Freezing one spin at a time: a lower bound for a C₁₂H₁₂ hydrocarbon with one pentagon in the Hubbard model

The molecule is C₁₂H₁₂, with the SMILES C=CC(=C)C1=CC(C=C)=CC1=C. Its 12 carbons, numbered in that order, have one π orbital each, and the 12 bonds are 1–2–3–4, 5–6–7–8–9, 10–11–12, 3–5, 5–11 and 7–10. The Hamiltonian is H = −t Σ hᵢⱼ + U Σ nᵢ↑nᵢ↓, where hᵢⱼ = Σσ (c†ᵢσ cⱼσ + h.c.) hops along a bond. Here t = 1 and U = 1, so energies are in units of t.

We bound E₀, the lowest energy of this finite lattice model with 12 π electrons, from below using only 12×12 matrices.

Bounds are rounded outwards (lower ones down, upper ones up), unless marked “about”. Gaps and percentages come from the printed numbers.

The Hückel levels are −2.359, −1.769, −1.368, −0.860, −0.662, −0.386, 0.213, 0.633, 0.933, 1.485, 1.969 and 2.170, so 12 free electrons close a shell below a gap of 0.599. Minimizing the one-body part and the interaction separately gives about −14.81. From above, the best determinant found gives −11.783 and a Lanczos vector of spin 0 over 853,776 determinants gives E₀ ≤ −12.041, a correlation energy of 0.258.

Every multiplet has a state with six electrons of each spin. Write H = H↑ + H↓, where H↑ has the up spins' one-body terms and half of the interaction. The down electrons don't move in H↑ (a Falicov–Kimball model), so its minimum is found by freezing them on six atoms, raising those by 0.5, and filling the lowest six levels. H↓ has the same minimum. There are 924 patterns, and all were bounded in interval arithmetic in 0.07 s. These are the lowest eight and the highest two. A bond is cut if just one of its ends holds a frozen electron.

frozen on | equivalent patterns | bonds cut | moving electrons there | energy ≥
{1, 3, 6, 8, 10, 12} | 1 | 11 | 2.20 | −6.1385
{2, 4, 5, 7, 9, 12} | 1 | 11 | 2.24 | −6.1212
{2, 3, 6, 8, 10, 12} | 1 | 10 | 2.27 | −6.1179
{2, 4, 5, 7, 8, 12} | 1 | 10 | 2.27 | −6.1166
{1, 3, 5, 8, 10, 12} | 1 | 10 | 2.27 | −6.1160
{2, 4, 5, 8, 10, 12} | 1 | 11 | 2.25 | −6.1152
{1, 3, 6, 9, 10, 12} | 1 | 10 | 2.28 | −6.1106
{1, 3, 5, 7, 9, 12} | 1 | 10 | 2.29 | −6.1104
{5, 6, 7, 8, 9, 10} | 1 | 3 | 2.96 | −5.8764
{3, 4, 5, 6, 7, 10} | 1 | 4 | 2.97 | −5.8757

With {1, 3, 6, 8, 10, 12} frozen, the filled levels are −2.165, −1.534, −1.172, −0.585, −0.466 and −0.216, and the next is 0.615. No pattern cuts more than its 11 bonds. Before rounding, the filled levels add up to the table's first energy, so E₀ ≥ 2×(−6.1385) = −12.2770. That closes 91% of the distance from −14.81 to the upper bound and leaves 91% of the correlation energy.

Nothing yet makes the frozen and the moving electrons share one density, as the two spins do at Sᶻ = 0 in any multiplet. Adding Σ wᵢ(nᵢ↑ − nᵢ↓) to H↑ and subtracting it from H↓ leaves H unchanged, and keeps the halves mirror images. A moving electron now pays wᵢ and a frozen one −wᵢ. The table gives densities per spin and atom for the pattern above, each rounded on its own, and tuned values of w, with w₁ = 0.

atom | frozen | moving | trial state | w
1 | 1 | 0.35 | 0.50 | 0
2 | 0 | 0.61 | 0.50 | 0
3 | 1 | 0.40 | 0.50 | 0
4 | 0 | 0.70 | 0.51 | 0.02
5 | 0 | 0.63 | 0.52 | 0.06
6 | 1 | 0.42 | 0.52 | 0.06
7 | 0 | 0.62 | 0.51 | 0.04
8 | 1 | 0.39 | 0.50 | −0.01
9 | 0 | 0.66 | 0.50 | 0
10 | 1 | 0.39 | 0.54 | 0.08
11 | 0 | 0.59 | 0.50 | 0
12 | 1 | 0.24 | 0.40 | −0.07

lowest patterns now | bonds cut | filled levels' sum ≥ | Σw over the pattern | energy ≥
{2, 4, 5, 7, 9, 10} | 10 | −5.8900 | 0.2 | −6.0900
{1, 3, 5, 6, 8, 10} | 9 | −5.8998 | 0.19 | −6.0898
{1, 3, 6, 8, 10, 11} | 11 | −5.9598 | 0.13 | −6.0898
{2, 4, 5, 7, 9, 11} | 11 | −5.9695 | 0.12 | −6.0895
{2, 4, 5, 6, 7, 10} | 7 | −5.8290 | 0.26 | −6.0890
{1, 3, 6, 8, 10, 12} | 11 | −6.0282 | 0.06 | −6.0882

So E₀ ≥ 2×(−6.0900) = −12.1800, and the gap shrinks by 41%, to 54% of the correlation energy. For other U and electron numbers N the same steps give:

U | N | a lowest pattern at w = 0 | bonds cut | E₀ ≥ | with tuned w | E₀ ≤ (determinant)
−4 | 12 | {2, 4, 5, 7, 9, 11} | 11 | −31.661 | −31.596 | −29.267
0.5 | 12 | {1, 3, 6, 8, 10, 12} | 11 | −13.454 | −13.405 | −13.293
2 | 12 | {1, 3, 6, 8, 10, 12} | 11 | −10.347 | −10.244 | −8.864
4 | 12 | {1, 3, 6, 8, 10, 12} | 11 | −7.661 | −7.605 | −5.232
8 | 12 | {1, 3, 6, 8, 10, 12} | 11 | −4.810 | −4.801 | −2.718
16 | 12 | {1, 3, 6, 8, 10, 12} | 11 | −2.642 | −2.642 | −1.371
1 | 10 | {4, 5, 9, 10, 12} | 8 | −12.559 | −12.237 | −11.890
1 | 14 | {1, 2, 3, 7, 8, 9, 11} | 7 | −10.865 | −10.512 | −10.222